A dilute three-dimensional Bose gas with one repulsive step

Spinless bosons fill space, with ħ = mass = 1 and a pair potential v(r) that is 1 up to r = 1 and 0 beyond. We bound the ground-state energy per particle, e, in the thermodynamic limit, at the densities n = 0.00002, n = 2×10⁻⁷, n = 2×10⁻¹¹ and n = 10⁻¹⁸.

Bounds on e are rounded outwards (lower ones down, upper ones up), and the gaps between them come from the printed numbers. Each k² is rounded down.

Solve ∇²f = vf outwards, with sinh(κr)/r and cosh(κr)/r, κ = √v: κ = 1 gives f′/f = 0.3130 at r = 1. Matching 1 − a/r gives the scattering length a = 0.3130/1.313 = 0.2384. Energies marked * are in units of the dilute limit, 2πna. The mean field would give e* ≤ 1.399.

Dyson's lemma. If −∇²f + vf = k²f has f > 0 and f′ ≥ 0 up to R, then integrating along rays in the other particles' Voronoi cells gives H ≥ k²X/2, where X counts the particles with a neighbour within R. The others form a packing, so their share is at most √2/(nR³) (Hales), and e ≥ k²(1 − share)/2.

From above, take such an f with f′(b) just above 0, scaled to 1 from b on. Its product over pairs has e = (n/2)∫g(v − ½∇²ln f) (Jackson–Feenberg). The bracket is nonnegative, and as f ≤ 1 the pair distribution obeys g ≤ f²/(1 − h)², with h = n∫(1 − f²). So e ≤ e₂/(1 − h)², where e₂ = (n/2)∫(f′² + vf²).

Quantity | n = 0.00002 | n = 2×10⁻⁷ | n = 2×10⁻¹¹ | n = 10⁻¹⁸
na³ | 2.71×10⁻⁷ | 2.71×10⁻⁹ | 2.71×10⁻¹³ | 1.35×10⁻²⁰
R | 51 | 230 | 5500 | 1.5×10⁶
k² | 0.00000543 | 5.88×10⁻⁸ | 4.29×10⁻¹² | 2.11×10⁻¹⁹
packed share | 0.533 | 0.581 | 0.425 | 0.419
e* ≥ | 0.0423 | 0.0411 | 0.0411 | 0.0409
b | 20 | 80 | 2000 | 500000
h | 0.00482 | 0.000770 | 0.0000479 | 1.50×10⁻⁷
e₂* | 1.0145 | 1.0036 | 1.00014 | 1.0000
e* ≤ | 1.0244 | 1.0052 | 1.0003 | 1.0001

Cells (Lieb–Yngvason). In Neumann cells of side ℓ, keep a share η of the kinetic energy, with gap Δ = ηπ²/(2ℓ²), and turn the rest into UX, with U = (1 − η)k²/2. In the constant state |0⟩ of p particles, let q be the chance that a pair is within R, and q₀ ≤ 1 its value without walls. Then ⟨X⟩ ≥ x = p(q/q₀)(1 − (1 − q₀)^(p−1)), and counting pairs gives ⟨X²⟩/⟨X⟩ ≤ w = min(p, p(p − 1)q[2 + (p − 2)(4q₀ + (p − 3)q)]/x). Since X ≥ X|0⟩⟨0|X/⟨X⟩, the cell's energy Eₚ is at least the smaller root of E² − (Δ + Uw)E + ΔUx, and E₁ = 0. If Eₚ ≥ μp − c up to a p at which Eₚ ≥ μp, superadditivity extends that to all p, and e ≥ μ − c/(nℓ³). The tables show a few p, and their x, w and Eₚ* use unrounded inputs.

n = 0.00002: ℓ = 53, R = 16, k² = 0.000179 and η = 0.25 give Δ* = 14.7, U* = 2.24 and q = 0.07999. Take μ* = 0.4706.
p | 2 | 7 | 11
x | 0.1600 | 2.528 | 5.391
w | 2.000 | 7.000 | 11.00
Eₚ* | 0.2786 | 3.041 | 5.190
Eₚ* − μ*p | −0.6626 | −0.2532 | 0.0134
The worst of all p ≤ 11 is p = 2, so e* ≥ 0.4706 − 0.6626/2.97754, which certifies 0.248.

n = 2×10⁻⁷: ℓ = 310, R = 59, k² = 0.0000035 and η = 0.25 give Δ* = 42.9, U* = 4.38 and q = 0.02309. Take μ* = 0.7310.
p | 2 | 3 | 6 | 11 | 16
x | 0.04617 | 0.1365 | 0.6537 | 2.234 | 4.549
w | 2.000 | 2.147 | 2.902 | 5.346 | 9.522
Eₚ* | 0.1685 | 0.4951 | 2.304 | 7.085 | 11.72
Eₚ* − μ*p | −1.2935 | −1.6979 | −2.082 | −0.956 | 0.024
The worst of all p ≤ 16 is p = 6, so e* ≥ 0.7310 − 2.082/5.9582, which certifies 0.381.

n = 2×10⁻¹¹: ℓ = 9900, R = 1000, k² = 7.15×10⁻¹⁰ and η = 0.11 give Δ* = 185, U* = 10.6 and q = 0.003843. Take μ* = 1.248.
p | 2 | 9 | 19 | 39 | 58
x | 0.007686 | 0.2726 | 1.267 | 5.263 | 11.28
w | 2.000 | 2.317 | 3.463 | 8.395 | 16.67
Eₚ* | 0.07324 | 2.587 | 11.86 | 45.15 | 78.06
Eₚ* − μ*p | −2.42276 | −8.645 | −11.852 | −3.522 | 5.676
The worst of all p ≤ 58 is p = 19, so e* ≥ 1.248 − 11.852/19.40598, which certifies 0.637.

n = 10⁻¹⁸: ℓ = 5.1×10⁶, R = 180000, k² = 1.22×10⁻¹⁶ and η = 0.027 give Δ* = 3420, U* = 39.6 and q = 0.0001769. Take μ* = 1.762.
p | 2 | 66 | 132 | 337 | 542
x | 0.0003539 | 0.7546 | 3.023 | 19.43 | 49.38
w | 2.000 | 2.777 | 5.124 | 22.73 | 56.62
Eₚ* | 0.01370 | 29.21 | 116.8 | 734.1 | 1680
Eₚ* − μ*p | −3.5103 | −87.082 | −115.784 | 140.306 | 724.996
The worst of all p ≤ 542 is p = 132, so e* ≥ 1.762 − 115.784/132.651, which certifies 0.889.

Result | n = 0.00002 | n = 2×10⁻⁷ | n = 2×10⁻¹¹ | n = 10⁻¹⁸
e* ≥, cells reoptimized for Temple's Ux(Δ − Uw)/(Δ − Ux) | 0.221 | 0.339 | 0.629 | 0.888
best gap/upper bound | 76% | 62% | 36% | 11%